A one-dimensional cluster ABC with contact forces

The real line holds one particle A of mass 1, one particle B of mass 3 and one particle C of mass 3. H = Σpᵢ²/2mᵢ + Σgᵢⱼδ(xᵢ − xⱼ) over three pairs (ħ = 1), where g(AB) = −1, g(AC) = −4 and g(BC) = 0. Is ABC stable, and where is the bottom E of its spectrum?

Decimal bounds, including those on the margin of stability, are rounded outwards (lower ones down, upper ones up). Percentages come from the printed bounds.

A pair of reduced mass μ has the cusp exp(−κ|x|), with κ = −μg: κ(AB) = 1 × 3/4 = 3/4, κ(AC) = 4 × 3/4 = 3 and κ(BC) = 0 × 3/2 = 0. So AB is bound at −½ × 3/4 × 1 = −3/8 and AC is bound at −½ × 3 × 4 = −6.

Hall–Post: the internal kinetic energy is the sum of the pairs' relative ones with weights (mᵢ + mⱼ)/7, and each weight divides that pair's energy. That gives E ≥ −(3/8)/(4/7) − 6/(4/7) = −357/32 ≥ −11.1563.

Barta: E is at least the least Hψ/ψ of any positive ψ. The product ψ of the three cusps cancels every δ, and decays in each gap at the rate a = Σκ of the pairs spanning it. With vᵢ = −∂ᵢ ln ψ/mᵢ, the three orderings up to reflection have
ordering | a | v | Hψ/ψ = −Σ½mv² | probability
ABC | 15/4, 3 | −15/4, 1/4, 1 | −225/32 − 3/32 − 3/2 = −69/8 | 1/10
ACB | 15/4, 3/4 | −15/4, 1, 1/4 | −225/32 − 3/2 − 3/32 = −69/8 | 2/5
BAC | 3/4, 3 | −1/4, −9/4, 1 | −3/32 − 81/32 − 3/2 = −33/8 | 1/2
The least value, in ABC and ACB, proves E ≥ −69/8 = −8.6250. The probabilities go as 1/Πa, and averaging gives E ≤ −51/8 = −6.3750.

The v need not be a gradient. Squaring ∂ᵢ + mᵢvᵢ proves E ≥ −max Σ½mv² whenever the separation speeds of two neighbours, before and after their exchange, add up to at least −2g: 2 for AB, 8 for AC and 0 for BC. The optimum rounds to this, with v reversed and negated in mirror images.
ordering | v | Σ½mv²
ABC | −3.37, 0.35, 0.77 | 6.75155
ACB | −3.37, 0.77, 0.35 | 6.75155
BAC | −0.67, −2.39, 1.47 | 6.77075
In ACB, for instance, AC has 4.14 + 3.86 = 8 with CAB and CB has −0.42 + 0.42 = 0 with ABC. Hence E ≥ −6.77075.

For an upper bound, let the rate in a gap depend freely on the two groups that it separates: a = 3.5 for A–BC, 1.3 for B–AC and 3.7 for C–AB.
ordering | probability | v | Σ½mv² | contacts Σga
ABC | 0.1529 | −3.5, −1/15, 37/30 | 8.413 | −3.5
ACB | 0.4353 | −3.5, 11/15, 13/30 | 7.213 | −14
BAC | 0.4118 | −13/30, −2.4, 37/30 | 5.443 | −1.3 − 14.8 = −16.1
The unrounded entries give E ≤ −6.5907, and sums of 3, 8 and 24 such functions give −6.6193, −6.6333 and −6.6367 (0.32 s).

Against E ≤ −6.6367, relative gaps are 68% for Hall–Post, 30% for Barta and 1.8% for the unrounded v, whose bound is −6.7582 (5 ms). Uncertified, the optimum's multipliers (and the trial state) give probability 0.450 (0.437) to ACB, 0.345 (0.396) to BAC and 0.205 (0.167) to ABC, while ⟨δ⟩ is 1.38 (1.15) for AB, 3.03 (3.03) for AC and 0.95 (1.08) for BC.

Thresholds are −6 for B + AC, −3/8 for C + AB and 0 for A + BC. So ABC is stable, by at least 0.6367 and at most 0.7582, against B + AC.